Ground-state conditions on ⟨ZZ⟩ for the transverse-field Ising ferromagnet on a modulated triangular lattice, J = (−0.5, −1, −0.2), h = 2

Spins 1/2 with Pauli matrices X, Y, Z sit on an infinite triangular lattice with a periodic pattern of couplings. Its 2D cell has two sites (A1, A2), and A2(0,1) is A2 shifted by (0,1) cells. Each cell's six bonds form three symmetry classes:
class 1, J₁ = −0.5: A1–A2, A1–A2(0,1) (making chains)
class 2, J₂ = −1: A1–A1(1,0), A2–A2(1,0) (making chains)
class 3, J₃ = −0.2: A1–A2(−1,0), A1–A2(−1,1) (making chains)
H = Σ J ZᵢZⱼ − h Σ Xᵢ counts each bond once, with h = 2. Bound z₂, the mean of ⟨ZZ⟩ over the class-2 bonds, from both sides, for every periodic state that has the least energy per site, e.

Bounds and ranges are rounded outwards (lower ends down, upper ends up). Widths and percentages come from the printed numbers.

Let z₁, z₂, z₃ be the means of ⟨ZZ⟩ over each class and x that of ⟨X⟩ over the sites. Then e = −0.5 z₁ − z₂ − 0.2 z₃ − 2x. A ground state is stationary, ⟨[H, O]⟩ = 0 for any local O. It is also stable, ⟨P†[H, P]⟩ ≥ 0, as no local operator P can lower its energy (Bratteli–Kishimoto–Robinson). Both conditions are linear in the state, so they survive averaging over symmetries.

Call A1 site 0 and its neighbours A2, A2(0,1), A1(1,0), A1(−1,0), A2(−1,0), A2(−1,1) sites 1 to 6. Then
  [H, Z₀]/2i = 2Y₀
  [H, Y₀]/2i = −2Z₀ + 0.5 X₀Z₁ + 0.5 X₀Z₂ + X₀Z₃ + X₀Z₄ + 0.2 X₀Z₅ + 0.2 X₀Z₆
For P = aZ₀ + ibY₀, stability reads a²(2x) + 2ab(2) + b²(2x + z₁ + 2z₂ + 0.4 z₃) ≥ 0 for all real a and b. So x > 0 and, since |⟨ZZ⟩| ≤ 1, the determinant gives 2x² + 3.4 x ≥ 2. That alone proves x ≥ 0.462.
Stationarity of Y₀Z₁, with equivalent strings merged, is
  0.5 x + 2⟨Y₀Y₁⟩ − 2z₁ + 0.5 ⟨X₀Z₁Z₂⟩ + ⟨X₀Z₁Z₃⟩ + ⟨X₀Z₁Z₄⟩ + 0.2 ⟨X₀Z₁Z₅⟩ + 0.2 ⟨X₀Z₁Z₆⟩ = 0.

Any state bounds e from above. These repeat a unit along the given cell vectors, perhaps with commuting or disjoint gates on top, so that interval arithmetic can evaluate them on the infinite lattice.
optimized unit | repeated by | e ≤
two unentangled spins | (1,0) (0,1) | −2.2882
two spins with 6 commuting gates exp(−iθSᶻSᶻ), one a bond, in local axes | (1,0) (0,1) | −2.3040
one 16-site cluster | (3,1) (2,−2) | −2.3010
one 14-site cluster joined by three 4-site and one 2-site gate | (3,2) (2,−1) | −2.3051

The matrix ⟨P†Q⟩ over any list of operators is positive semidefinite in every state. A ground state averaged over symmetries keeps its energy, so entries can be equated under translations and 4 point operations, and many vanish or coincide by spin symmetries and time reversal. Optimizing over the remaining entries, or moments, is a semidefinite program, whose dual certificate is verified in interval arithmetic. The list is centred on A1, with 1 included, and reach is the sum of an operator's sites' distances from the centre, in bonds. This positivity uses X, Y, Z to reach 3 (111); H's own bond strings to reach 4 (42); other Pauli strings on bonds to reach 2 (96). Stability uses X, Y, Z to reach 1 (21); bond strings to reach 1 (54). The equations come from those short products O of two listed operators whose commutator needs no new moment. Each row minimizes and maximizes z₂, and also e where no trial energy is assumed.
row | constraints | moments | equations | z₂ | width, of the possible 2 | e | seconds for z₂
1 | positivity, and e at most the unentangled state's | 1186 | 0 | 0.436 to 0.767 | 17% | ≥ −2.3174 | 2
2 | positivity, and e at most the best trial state's | 1186 | 0 | 0.504 to 0.720 | 11% | ≥ −2.3174 | 3
3 | positivity and stationarity, with no trial state | 1186 | 27 | −0.775 to 0.799 | 79% | −2.3168 to 2.1627 | 2
4 | row 3, and stability for P on one site | 1186 | 27 | 0.166 to 0.672 | 25% | −2.3168 to −2.0152 | 3
5 | row 3, and stability for sums of one-site operators | 1186 | 27 | 0.222 to 0.661 | 22% | −2.3168 to −2.1089 | 3
6 | row 5, with bond strings in those sums | 1280 | 57 | 0.256 to 0.640 | 19% | −2.3161 to −2.1627 | 5
7 | row 6 without stationarity | 1280 | 0 | 0.242 to 0.645 | 20% | −2.3174 to −2.1539 | 4
8 | row 6, and e at most the best trial state's | 1280 | 57 | 0.573 to 0.640 | 3.4% | ≥ −2.3161 | 4
9 | row 8 with longer lists | 3296 | 69 | 0.587 to 0.635 | 2.4% | ≥ −2.3127 | 39

Row 9 takes products of spins two steps apart to reach 2 (189) for positivity. The trial energy alone (row 2) leaves a window of 0.216, stability and stationarity alone (row 6) leave 0.384, and together (row 8) they leave 0.067. With no wavefunction at all, the conditions prove e ≤ −2.1627, which is weaker than even the unentangled state.

The rows' certificates aren't printed. Row 9 gives the best lower bound on e, and a trial state the best upper one. So −2.3127 ≤ e ≤ −2.3051, which is 0.0169 to 0.0245 below the unentangled state's −2.2882. Quantum Monte Carlo on 896 sites at temperature 1/10 gives an uncertified −2.3053 ± 0.0005.
The result is 0.587 ≤ z₂ ≤ 0.635, from row 9. The unentangled state has 0.654, which is ruled out, and the best trial state has 0.631. Row 8 also bounds other symmetry-averaged means:
mean | proved range
z₁ | 0.538 to 0.623
z₃ | 0.527 to 0.616
x | 0.618 to 0.677
ZZ on A1–A1(0,1) (2 steps apart) | 0.468 to 0.615
ZZ on A1–A2(1,0) (2 steps apart) | 0.514 to 0.612
ZZ on A1–A2(0,−1) (3 steps apart) | 0.392 to 0.617

At other fields, row 6 needs no trial state to give:
h | z₂ | e | width of e's range, relative to its lower end
0.5 | 0.111 to 0.979 | −1.7369 to −0.7361 | 58%
1 | 0.238 to 0.913 | −1.8491 to −1.2258 | 34%
1.5 | 0.274 to 0.801 | −2.0403 to −1.6945 | 17%
2.5 | 0.219 to 0.435 | −2.6822 to −2.6362 | 1.7%
3 | 0.184 to 0.246 | −3.1281 to −3.1158 | 0.39%
4 | 0.135 to 0.140 | −4.0889 to −4.0869 | 0.049%